Bounds from concavity in the Hubbard model with exchange on a chain with pentagons and five sites per cell at n = 1

Spin-½ electrons move on an infinite one-dimensional lattice with sites A, B, C, D and E in each cell. Each cell's bonds, with the far end's cell offset in brackets, are of four types:
  α: A–D, D–A(1)
  β: B–C, B–E
  γ: B–D
  δ: B–B(1)
Coordination numbers are 2 for A, 5 for B, 1 for C and E, and 3 for D.

  H = Σ_bonds [−t T_ij + J S_i·S_j] + Σ_sites U d_i,

with T_ij = Σ_σ (c†_iσ c_jσ + h.c.), n_i = n_i↑ + n_i↓, d_i = n_i↑ n_i↓ and S_i the spin at i. Here t = 1, J = 0.5 and U = 3. There is n = 1 electron per site, and e is the ground-state energy per site. What do energy bounds at other values of J prove about w = ⟨∂H/∂J⟩ per site, in any ground state at J = 0.5?

Bounds on e and w are rounded outwards (lower ones down, upper ones up). Gaps come from the printed numbers.

Here w = 0.4⟨S_i·S_j on α bonds⟩ + 0.4⟨S_i·S_j on β bonds⟩ + 0.2⟨S_i·S_j on γ bonds⟩ + 0.2⟨S_i·S_j on δ bonds⟩, averaged over equivalent terms. The ground state at J = 0.5 is a trial state at any other J, so e(J) ≤ e(0.5) + (J − 0.5)w. A lower bound at a larger J therefore limits w from below, and one at a smaller J from above.

Lower bounds come from Anderson's argument. In a symmetry-averaged state equivalent terms have equal means, so one cell of H − μ Σ n_i has the same mean as any cluster operator h with the same total coefficient for each type of term. That mean is at least the lowest level of h over all particle numbers, or the sum of these if several clusters share h. The equivalent sites are C ~ E. The coefficients are optimized on the sites A0 B0 C0 D0 (I) and B0 C0 E0 B1 (II), and then on B0 A1 B1 C1 D1 E1 A2 B2, there with T_ij and S_i·S_j allowed on further pairs, in 4 s a point. Sites are named by position, so B1 is site B of cell 1. Upper bounds are from matrix-product states of bond dimension up to 56. The gap between the two is given relative to the energy that the upper bound gains over uncorrelated sites, filled at random so as to minimize just the on-site terms. These have energy 0.

At J = 0.5, with sites numbered from 1 as listed, the coefficients on four sites, at μ = 1.5, round to
  h on I = −2 T_14 − T_24 + S_1·S_4 + 0.5 S_2·S_4 + 3 d_1 − 0.18 d_2 + 3 d_4 − 1.5 n_1 + 0.09 n_2 − 1.5 n_4.
  h on II = −2(T_12 + T_13)/2 − T_14 + (S_1·S_2 + S_1·S_3)/2 + 0.5 S_1·S_4 + 4.05 d_1 − 0.87 d_4 + 6(d_2 + d_3)/2 − 2.03 n_1 + 0.44 n_4 − 3(n_2 + n_3)/2.
With 0, 1, 2, … electrons the lowest levels are about 0.00, −3.64, −6.633, −6.633, −6.633, −6.633, −6.633, −3.64, 0.00 on I; 0.00, −3.37, −5.98, −7.124, −7.121, −7.116, −5.97, −3.36, 0.00 on II. The proved minima give e ≥ [−6.6331 − 7.1245 + 1.5 × 5]/5 ≥ −1.252. A separate certificate, not shown, has less rounded coefficients, and its own minima over all particle numbers give −1.251.

At J = 1, the coefficients on four sites, at μ = 1.5, round to
  h on I = −2 T_14 − T_24 + 2 S_1·S_4 + S_2·S_4 + 3 d_1 − 0.24 d_2 + 3 d_4 − 1.5 n_1 + 0.12 n_2 − 1.5 n_4.
  h on II = −2(T_12 + T_13)/2 − T_14 + 2(S_1·S_2 + S_1·S_3)/2 + S_1·S_4 + 4.21 d_1 − 0.97 d_4 + 6(d_2 + d_3)/2 − 2.11 n_1 + 0.49 n_4 − 3(n_2 + n_3)/2.
The levels are about 0.00, −3.64, −7.136, −7.136, −7.136, −7.136, −7.136, −3.64, 0.00 on I; 0.00, −3.41, −6.29, −7.547, −7.543, −7.538, −6.28, −3.41, 0.00 on II. The proved minima give e ≥ [−7.1359 − 7.5466 + 1.5 × 5]/5 ≥ −1.437. A separate certificate with less rounded coefficients gives −1.436.

The table's other lower bounds, including all those on 8 sites, come from separate certificates that are not shown. Unless stated otherwise, what follows uses the better lower bound in each row.
J | lower bound, 4 sites | lower bound, 8 sites | upper bound | gap
0 | −1.085 | −0.784 | – | –
0.125 | −1.125 | −0.814 | – | –
0.25 | −1.166 | −0.846 | −0.747 | 13%
0.375 | −1.208 | −0.878 | – | –
0.5 | −1.251 | −0.912 | −0.811 | 12%
0.75 | −1.342 | −0.982 | – | –
1 | −1.436 | −1.056 | −0.949 | 11%
1.5 | −1.637 | −1.215 | – | –
2 | −1.851 | −1.385 | – | –

The chords from J = 0.5 are:
  to 0: w ≤ (−0.811 + 0.784)/0.5 ≤ −0.054
  to 0.125: w ≤ (−0.811 + 0.814)/0.375 ≤ 0.008
  to 0.25: w ≤ (−0.811 + 0.846)/0.25 ≤ 0.140
  to 0.375: w ≤ (−0.811 + 0.878)/0.125 ≤ 0.536
  to 0.75: w ≥ (−0.982 + 0.811)/0.25 ≥ −0.684
  to 1: w ≥ (−1.056 + 0.811)/0.5 ≥ −0.490
  to 1.5: w ≥ (−1.215 + 0.811) ≥ −0.404
  to 2: w ≥ (−1.385 + 0.811)/1.5 ≥ −0.383
So −0.383 ≤ w ≤ −0.054, from J = 2 and 0. The trial state has −0.263 (uncertified). With four sites the range is −0.694 to 0.548. The short chord to 0.75 is not the best, and over so small a step the gap 0.101 amounts to 0.40 in w.

At J = 0.25 the best chords go to 2 and 0: w ≥ (−1.385 + 0.747)/1.75 ≥ −0.365 and w ≤ (−0.747 + 0.784)/0.25 ≤ 0.148, against −0.246 in the trial state.
At J = 1 the best chords go to 2 and 0: w ≥ (−1.385 + 0.949) ≥ −0.436 and w ≤ (−0.949 + 0.784) ≤ −0.165, against −0.291 in the trial state.
These two ranges overlap, so they do not prove that w changes at all. Concavity also fills in the table: e(0.625) is at least the average of −0.912 and −0.982, so at least −0.947, and at most −0.811 + 0.125 × (−0.054) ≤ −0.817.